Moment hierarchy for the mixed-spin (1/2, 2) Heisenberg model on the pendant-spin sodalite net, J = (1, 0.6)

Spins 1/2 (A sites) and 2 (B sites) sit on the infinite sodalite net with one extra site hanging from every site. Its 3D cell has twelve sites (A1 to A6, B1 to B6), and A4(0,0,−1) is A4 shifted by (0,0,−1) cells. Each cell's 18 bonds form two symmetry classes:
class 1, J₁ = 1: A1–A2, A1–A3, A1–A4(0,0,−1), A1–A6(0,1,0), A2–A3(−1,0,0), A2–A4, A2–A5(0,1,0), A3–A5(0,0,−1), A3–A6, A4–A5, A4–A6(−1,0,0), A5–A6 (making a connected net)
class 2, J₂ = 0.6: A1–B1, A2–B2, A3–B4, A4–B3, A5–B5, A6–B6 (to the pendant sites, making dimers)
H = Σ J Sᵢ·Sⱼ counts each bond once, with ħ = 1. Bound the ground-state energy per site, e.

Bounds and proved ranges are rounded outwards (lower ends down, upper ends up). Gaps and percentages come from the printed numbers.

Let c₁, c₂ be the means of ⟨S·S⟩ over each class. Then e = c₁ + 0.3 c₂. Squares give a first bound. Their four-spin terms cancel by S×S = iS, and an unbonded pair is given its extreme S·S.
Let S be A1's spin, and L₁ the sum over A2, A3, A4(0,0,−1), A6(0,1,0) and L₂ the spin of B1. For U = −4.55 S − 0.41 L₁ − 0.5 L₂ + iS×(0.81 L₁ + L₂) and V = 2.27 + S·(0.81 L₁ + L₂),
  0 ≤ U†·U + V² = 20.679775 + 13.4591 S·L₁ + 16.19 S·L₂ + 0.660175 L₁² + 1.625 L₁·L₂ + L₂².
On average S·L₁ = 4c₁, S·L₂ = c₂, L₁² ≤ 6, L₁·L₂ ≤ 4 and L₂² = 6, so 53.8364 c₁ + 16.19 c₂ ≥ −37.140825.
Multiplying by 0.01853 gives e ≥ −0.68822 + R, with the remainder R = 0.00242 c₁ − 0.0000007 c₂ (rounded away from zero). Since c₁ ≥ −3/4 and c₂ ≤ 1, R ≥ −0.00182. So e ≥ −0.6901.

Any state bounds e from above. These repeat a unit along the given cell vectors, perhaps with commuting or disjoint gates on top, so that interval arithmetic can evaluate them on the infinite lattice.
optimized unit | repeated by | e ≤
24 unentangled spins | (1,1,0) (1,0,1) (0,1,1) | −0.55 + 10⁻⁶
24 spins with 36 commuting gates exp(−iθSᶻSᶻ), one a bond, in local axes | (1,1,0) (1,0,1) (0,1,1) | −0.6489
three 8-site clusters | (1,1,0) (1,0,1) (0,1,1) | −0.6295
three 8-site clusters joined by three 4-site gates | (1,1,0) (1,0,1) (0,1,1) | −0.6462

The matrix ⟨P†Q⟩ over any list of operators is positive semidefinite in every state. A ground state averaged over symmetries keeps its energy, so entries can be equated under translations and 48 point operations, and many vanish or coincide by spin symmetries and time reversal. Optimizing over the remaining entries, or moments, is a semidefinite program, whose dual certificate is verified in interval arithmetic. Lists are centred on A1 and B1, with 1 included, and reach is the sum of an operator's sites' distances from the centre, in bonds. For example, with A1, A2, B1 as sites 0 to 2, the matrix's real part, summed over components, includes
P \ Q | S₀ | S₁ | S₂ | iS₀×S₁ | iS₀×S₂
S₀ | 3/4 | c₁ | c₂ | −c₁ | −c₂
S₁ | c₁ | 3/4 | ⟨S₁·S₂⟩ | c₁ | 0
S₂ | c₂ | ⟨S₁·S₂⟩ | 6 | 0 | c₂
iS₀×S₁ | −c₁ | c₁ | 0 | 3/8 − (1/2)c₁ | (1/2)⟨S₁·S₂⟩
iS₀×S₂ | −c₂ | 0 | c₂ | (1/2)⟨S₁·S₂⟩ | 3 − (1/2)c₂

rung | operators added (how many at each centre) | moments | e ≥ | relative gap to −0.6489 | uncertified c₁, c₂ | seconds
1 | Sᵢ to reach 1 (6+2) | 5 | −1.3864 | 114% | −0.75, −2.12 | <0.1
2 | Sᵢ to reach 4 (104+50) | 125 | −1.3864 | 114% | −0.75, −2.12 | <0.1
3 | Sᵢ·Sⱼ on bonds to reach 5 (59+21) | 205 | −0.8717 | 34% | −0.46, −1.36 | 0.2
4 | Sᵢ×Sⱼ on bonds to reach 5 (59+21) | 364 | −0.6762 | 4.2% | −0.28, −1.31 | 0.5
5 | rank-2 SᵢSⱼ on bonds to reach 5 (59+21) | 364 | −0.6762 | 4.2% | −0.28, −1.31 | 0.6
6 | products of spins two steps apart to reach 2 (72+12) | 722 | −0.6632 | 2.2% | −0.28, −1.28 | 1
7 | three-spin products to reach 4 (112+16) | 1292 | −0.6619 | 2.0% | −0.28, −1.28 | 3
8 | Sᵢ to reach 5 (190+104); Sᵢ·Sⱼ on bonds to reach 9 (249+131); Sᵢ×Sⱼ on bonds to reach 7 (131+59); rank-2 SᵢSⱼ on bonds to reach 7 (131+59); products of spins two steps apart to reach 4 (276+72) | 4255 | −0.6604 | 1.8% | −0.28, −1.28 | 60
Rank 2 is the symmetric traceless part of the tensor product, and pairs two steps apart get all three products. Three-spin products live on connected triples, as Sᵢ(Sⱼ·Sₖ) and Sᵢ·(Sⱼ×Sₖ). The levels of a two-arm star require c₁ + c₂ ≥ −1.75, but rungs 1, 2 and 3 have −2.87, −2.87 and −1.82. Rung 4 has −1.59.

Starting from rung 7's −0.6619, each group of operators is either dropped or extended by one shell, and the extensions' gains were used to choose rung 8:
operators | e ≥ if dropped | next reach (how many) | moments | e ≥ if extended
Sᵢ | −0.6664 | 5 (190+104) | 1852 | −0.6617
Sᵢ·Sⱼ on bonds | −0.6619 | 7 (131+59) | 1530 | −0.6619
Sᵢ×Sⱼ on bonds | −0.6643 | 7 (131+59) | 1764 | −0.6617
rank-2 SᵢSⱼ on bonds | −0.6619 | 7 (131+59) | 2002 | −0.6619
products of spins two steps apart | −0.6663 | 4 (276+72) | 2329 | −0.6608
three-spin products | −0.6632 | 5 (208+40) | 2448 | −0.6616
Of the extensions that were run, that of products of spins two steps apart gains most, 0.0011 or 8.5% of that rung's gap. Adding Sᵢ·Sⱼ on bonds gained 0.5147 at first, but none of that is lost by dropping them now.

Rung 8 raises the −0.6901 worked out above to −0.6604, with a separate certificate that isn't printed. So −0.6604 ≤ e ≤ −0.6489, which is 0.0989 to 0.1104 below the unentangled state's −0.55. Quantum Monte Carlo on 768 sites at temperature 1/20 gives an uncertified −0.6520 ± 0.0001, 73% of the way from the lower bound to the upper. Minimizing and maximizing a mean under rung 7 and e ≤ −0.6489 bounds it too.
symmetry-averaged mean | rung 8, uncertified | best trial state | proved range
c₁ | −0.276 | −0.270 | −0.313 to −0.227
c₂ | −1.280 | −1.262 | −1.405 to −1.119
S·S on A1–A5(0,1,0) (2 steps) | 0.201 | not run | 0.136 to 0.238
S·S on A1–B2 (2 steps) | 0.906 | not run | 0.788 to 0.966
S·S on A1–B5(0,1,0) (3 steps) | −0.873 | not run | −1.051 to −0.622
S·S on A1–A5 (3 steps) | −0.188 | not run | −0.265 to −0.077
S·S on A1–B5 (4 steps) | 0.857 | not run | not run

At other values of J₂, rung 7 and a state with commuting gates, its repeating unit and angles chosen afresh for each row, give these bounds, beside the rung's uncertified means:
J₂ | e ≥ | e ≤ | relative gap | c₁ | c₂ | S·S on A1–A5(0,1,0)
0 | −0.3439 | −0.3197 | 7.6% | −0.34 | 0.00 | 0.21
0.2 | −0.4276 | −0.4156 | 2.9% | −0.33 | −1.02 | 0.22
0.4 | −0.5384 | −0.5269 | 2.2% | −0.30 | −1.18 | 0.21
0.8 | −0.7935 | −0.7784 | 1.9% | −0.26 | −1.35 | 0.19
1 | −0.9303 | −0.9129 | 1.9% | −0.24 | −1.39 | 0.18
1.4 | −1.2130 | −1.1915 | 1.8% | −0.21 | −1.43 | 0.16